Quantum Max Cut on a graph with 7 vertices and 10 edges

On 7 qubits, hᵢⱼ = (1 − SWAPᵢⱼ)/2 projects on a singlet. Bound the top eigenvalue λ of Σ hᵢⱼ over the 10 edges 1–2, 1–5, 2–3, 2–4, 3–4, 4–5, 4–6, 5–6, 5–7, 6–7.

Bounds are rounded outwards (lower ones down, upper ones up). Percentages come from the printed bounds, and the share of λ that the matching achieves is rounded down.

Any state's score bounds λ from below. A maximum cut, {1,3,4,7} | {2,5,6}, misses 3–4, 5–6, and scores 8/2 as a product state. Singlets on the matching 2–3, 4–6, 5–7 leave 1/4 on the other edges, and score 3 + 7/4 = 4.75.

From above, a star of d edges has Σh ≤ (d+1)/2, so the positive parts of 2⟨h⟩ − 1 form a fractional matching. Its dual, yᵢ + yⱼ ≥ 1 with y = 1/2 on every vertex, gives λ ≤ (10 + 3.5)/2 = 6.75.

Squares of Hermitian operators are nonnegative, and expand by h² = h and {hᵢⱼ, hᵢₖ} = (hᵢⱼ + hᵢₖ − hⱼₖ)/2.
  (9 − 7h₁₂ − 5h₁₅)² = 81 − 59.5h₁₂ − 47.5h₁₅ − 17.5h₂₅, weight 9
  (4 − 3h₁₂ − 2h₂₃ − h₂₄)² = 16 − 10.5h₁₂ − 8h₂₃ − 4.5h₂₄ − 3h₁₃ − 1.5h₁₄ − h₃₄, weight 20
  (7 − h₂₄ − 2h₃₄ − 4(h₄₅ + h₄₆))² = 49 − 8(h₂₄ + h₅₆) − 15h₃₄ − 26(h₄₅ + h₄₆) − h₂₃ − 2(h₂₅ + h₂₆) − 4(h₃₅ + h₃₆), weight 10
  (2 − (h₁₅ + h₄₅ + h₅₇))² = 4 − 2(h₁₅ + h₄₅ + h₅₇) − 0.5(h₁₄ + h₁₇ + h₄₇), weight 160
  (6 − 4(h₄₆ + h₆₇) − 3h₅₆)² = 36 − 18(h₄₆ + h₆₇) − 15h₅₆ − 6(h₄₅ + h₅₇) − 8h₄₇, weight 27
  (3 − 2(h₂₃ + h₂₄ + h₃₄))² = 9 − 6(h₂₃ + h₂₄ + h₃₄), weight 96
  (3 − 2(h₅₆ + h₅₇ + h₆₇))² = 9 − 6(h₅₆ + h₅₇ + h₆₇), weight 44
The weighted sum is ≥ 0, with constant 9×81 + 20×16 + 10×49 + 160×4 + 27×36 + 96×9 + 44×9 = 4411. Dropping non-edges, each coefficient of −h should reach 746:
  1–2: 9×59.5 + 20×10.5 = 745.5, short by 0.5
  1–5: 9×47.5 + 160×2 = 747.5
  2–3: 20×8 + 10×1 + 96×6 = 746
  2–4: 20×4.5 + 10×8 + 96×6 = 746
  3–4: 20×1 + 10×15 + 96×6 = 746
  4–5: 10×26 + 160×2 + 27×6 = 742, short by 4
  4–6: 10×26 + 27×18 = 746
  5–6: 10×8 + 27×15 + 44×6 = 749
  5–7: 160×2 + 27×6 + 44×6 = 746
  6–7: 27×18 + 44×6 = 750
Since h ≤ 1, λ ≤ (4411 + 4.5)/746 < 5.9190.

Diagonalization certifies 5.53759 ≤ λ ≤ 5.53760. Measured from the lower end, the stars are 22% off and these squares 6.9%. At level k of a hierarchy, a semidefinite program finds the best sum of squares of degree-k polynomials in Paulis or swaps:
  Pauli level 1 (21 moments): λ ≤ 7.3253, 32% off
  swap level 1 (126 moments): λ ≤ 5.6253, 1.6% off
  Pauli level 2 (126 moments): λ ≤ 5.5606, 0.42% off
  swap level 2 (231 moments, 2 s): λ ≤ 5.53760, <0.001% off

Uncertified ⟨h⟩ at swap level 1 (in brackets, the top eigenstate): 0.77 (0.78) on 1–2, 0.63 (0.61) on 1–5, 0.53 (0.49) on 2–3, 0.48 (0.53) on 2–4, 0.41 (0.32) on 3–4, 0.62 (0.67) on 4–5, 0.70 (0.67) on 4–6, 0.07 (0.04) on 5–6, 0.66 (0.64) on 5–7, 0.75 (0.79) on 6–7. The relaxation puts 7.573 on the 21 pairs within {1…7}, where a total spin ≥ 1/2 allows (7 − 1)(7 + 3)/8 = 7.5. That constraint alone gives 5.6153, closing 11% of the gap.

Total spin 7/2 scores 0. For each lower total spin S, the top eigenvalue, and its bound from swap level 1 with ⟨hS²⟩ = S(S+1)⟨h⟩ imposed:
  S = 5/2, irrep [6,1], dimension 7 − 1 = 6: 2.832; bound 2.833
  S = 3/2, irrep [5,2], dimension 21 − 7 = 14: 4.585; bound 4.649
  S = 1/2, irrep [4,3], dimension 35 − 21 = 14: 5.538; bound 5.599
Only S = 1/2 has a bound reaching λ.

By the printed squares alone, the matching achieves 4.75/5.9190 ≥ 80.2% of λ.